Handy–Bessis bounds for a superconducting island with Josephson energy −20 cos φ + 2.4 sin 2φ − 5 cos 3φ + 2.4 sin 3φ

A superconducting island has H = 4n² + V in units of its charging energy e²/2C, with V = −20 cos φ + 2.4 sin 2φ − 5 cos 3φ + 2.4 sin 3φ. The phase φ has period 2π, and n = −i d/dφ counts Cooper pairs, with no cut-off. V has a local minimum of −26.0 at φ ≈ −0.171; a local minimum of −2.40 at φ ≈ 1.56; a local maximum of −2.13 at φ ≈ 1.28; a local maximum of 25.0 at φ ≈ 3.11. Bound the lowest level, E₀.

Bounds, including derived ones, are rounded outwards (lower ones down, upper ones up). Widths come from the printed numbers.

The lowest state has no node, so cₜ = ∫ψ cos tφ dφ and sₜ = ∫ψ sin tφ dφ are the moments of a positive measure. For a test function h, (H − E)h = R with
  R = −4h″ + (−20 cos φ + 2.4 sin 2φ − 5 cos 3φ + 2.4 sin 3φ − E)h.
At E = E₀, ∫Rψ dφ = 0. Taking h = cos tφ and sin tφ gives
  −2.5cₜ₊₃ − 10cₜ₊₁ + [4t² − E]cₜ − 10cₜ₋₁ − 2.5cₜ₋₃ + 1.2sₜ₊₃ + 1.2sₜ₊₂ − 1.2sₜ₋₂ − 1.2sₜ₋₃ = 0
  −1.2cₜ₊₃ − 1.2cₜ₊₂ + 1.2cₜ₋₂ + 1.2cₜ₋₃ − 2.5sₜ₊₃ − 10sₜ₊₁ + [4t² − E]sₜ − 10sₜ₋₁ − 2.5sₜ₋₃ = 0
With c₀ = 1, in terms of E, c₁, s₁, c₂, s₂ and c₃,
  s₃ = (5E + 100c₁ − 12s₂ + 25c₃)/12
  s₄ = (1200 − 60E − 1380c₁ + 120Ec₁ + 856s₁ − 250Es₁ + 1800c₂ − 1875s₂ − 600c₃)/769
  c₄ = (−2500 + 125E + 3644c₁ − 250Ec₁ + 780s₁ − 120Es₁ − 2981c₂ − 900s₂ + 481c₃)/769

Their Toeplitz matrix must be positive. Where that fails, some h has R > 0, which the integral above forbids at E₀. At E = −19,
  h = 20.3 − 6 sin φ + 10 cos 2φ + cos 3φ − 3 sin 3φ
  h″ = 6 sin φ − 40 cos 2φ − 9 cos 3φ + 27 sin 3φ
  R = 379.6 − 541.8 cos φ − 127.2 sin φ + 332.8 cos 2φ + 123.72 sin 2φ − 139.3 cos 3φ − 116.28 sin 3φ − 2.8 cos 4φ + 57 sin 4φ − 21.4 cos 5φ + 13.2 sin 5φ + 1.1 cos 6φ + 8.7 sin 6φ
R is positive, with minimum 2.2 at φ ≈ −0.0974. As h > 0 too, the local energy E + R/h exceeds E, and E₀ > −19 (Barta).
At E = −11,
  h = 2.3 − 9 cos φ + 2.6 sin φ − sin 2φ − cos 3φ + sin 3φ
  h″ = 9 cos φ − 2.6 sin φ + 4 sin 2φ + 9 cos 3φ − 9 sin 3φ
  R = 117.8 − 177.88 cos φ + 36.9 sin φ + 125.62 cos 2φ − 61.78 sin 2φ − 61.62 cos 3φ + 51.72 sin 3φ + 30.58 cos 4φ − 27.3 sin 4φ + 1.3 sin 5φ + 1.3 cos 6φ − 3.7 sin 6φ
R is positive, with minimum 1.3 at φ ≈ −0.803. Here h changes sign at φ ≈ −1.42 and 1.02. Kept only where h < 0, so that hR < 0, the test function is a trial state of energy below E, so E₀ < −11.
The table has the best bounds found as more moments are used, each with an exactly checked h. Diagonalization guides the search for E. The interval's width is relative to the first excitation energy, E₁ − E₀ ≈ 15.5.

moments up to | matrix size | E₀ | width | seconds
harmonic 4 | 5 | [−24.2, −0.1] | 1.6 | 0.03
harmonic 6 | 7 | [−17.9, −12.4] | 0.35 | 0.03
harmonic 8 | 9 | [−16.09, −15.49] | 0.039 | 0.05
harmonic 10 | 11 | [−15.814, −15.770] | 0.0028 | 0.08
harmonic 12 | 13 | [−15.7929, −15.7906] | 1.5×10⁻⁴ | 0.1
harmonic 14 | 15 | [−15.791812, −15.791727] | 5.5×10⁻⁶ | 0.1
harmonic 16 | 17 | [−15.7917708, −15.7917681] | 1.7×10⁻⁷ | 0.2

Let E* be the lowest level for V = −20 cos φ + 2.4 sin 2φ − 2.5 cos 3φ + 2.4 sin 3φ. With test functions h,
  R = −4h″ + (−20 cos φ + 2.4 sin 2φ − 2.5 cos 3φ + 2.4 sin 3φ − E)h
  −1.25cₜ₊₃ − 10cₜ₊₁ + [4t² − E]cₜ − 10cₜ₋₁ − 1.25cₜ₋₃ + 1.2sₜ₊₃ + 1.2sₜ₊₂ − 1.2sₜ₋₂ − 1.2sₜ₋₃ = 0
  −1.2cₜ₊₃ − 1.2cₜ₊₂ + 1.2cₜ₋₂ + 1.2cₜ₋₃ − 1.25sₜ₊₃ − 10sₜ₊₁ + [4t² − E]sₜ − 10sₜ₋₁ − 1.25sₜ₋₃ = 0
  s₃ = (10E + 200c₁ − 24s₂ + 25c₃)/24
  s₄ = (4800 − 240E − 6120c₁ + 480Ec₁ + 1424s₁ − 500Es₁ + 6000c₂ − 4375s₂ − 1200c₃)/1201
  c₄ = (−5000 + 250E + 7576c₁ − 500Ec₁ + 2520s₁ − 480Es₁ − 5049c₂ − 4200s₂ + 49c₃)/1201
At E = −17,
  h = 16 + 5 cos φ − 5.4 sin φ + 7 cos 2φ + cos 3φ − 3 sin 3φ
  h″ = −5 cos φ + 5.4 sin φ − 28 cos 2φ − 9 cos 3φ + 27 sin 3φ
  R = 217.15 − 303.83 cos φ − 100.2 sin φ + 158.27 cos 2φ + 121.65 sin 2φ − 50.52 cos 3φ − 114.6 sin 3φ − 9.77 cos 4φ + 51.15 sin 4φ − 5.15 cos 5φ + 9.6 sin 5φ + 2.35 cos 6φ + 4.95 sin 6φ
R is positive, with minimum 1.6 at φ ≈ −0.150. Also h > 0, so E* > −17.
At E = −12,
  h = 2 − 10 cos φ + 3 sin φ − 0.6 sin 2φ − cos 3φ + sin 3φ
  h″ = 10 cos φ − 3 sin φ + 2.4 sin 2φ + 9 cos 3φ − 9 sin 3φ
  R = 125.73 − 195.92 cos φ + 42.45 sin φ + 126.1 cos 2φ − 60.25 sin 2φ − 56.6 cos 3φ + 46.8 sin 3φ + 19.62 cos 4φ − 25.75 sin 4φ − 0.48 cos 5φ − 0.45 sin 5φ + 0.05 cos 6φ − 2.45 sin 6φ
R is positive, with minimum 0.68 at φ ≈ −0.891. Here h changes sign at φ ≈ −1.57 and 1.04, so E* < −12.
Moments up to harmonic 16 put E* in [−15.0606346, −15.0606340], and E* − E₀ in [0.7311335, 0.7311368].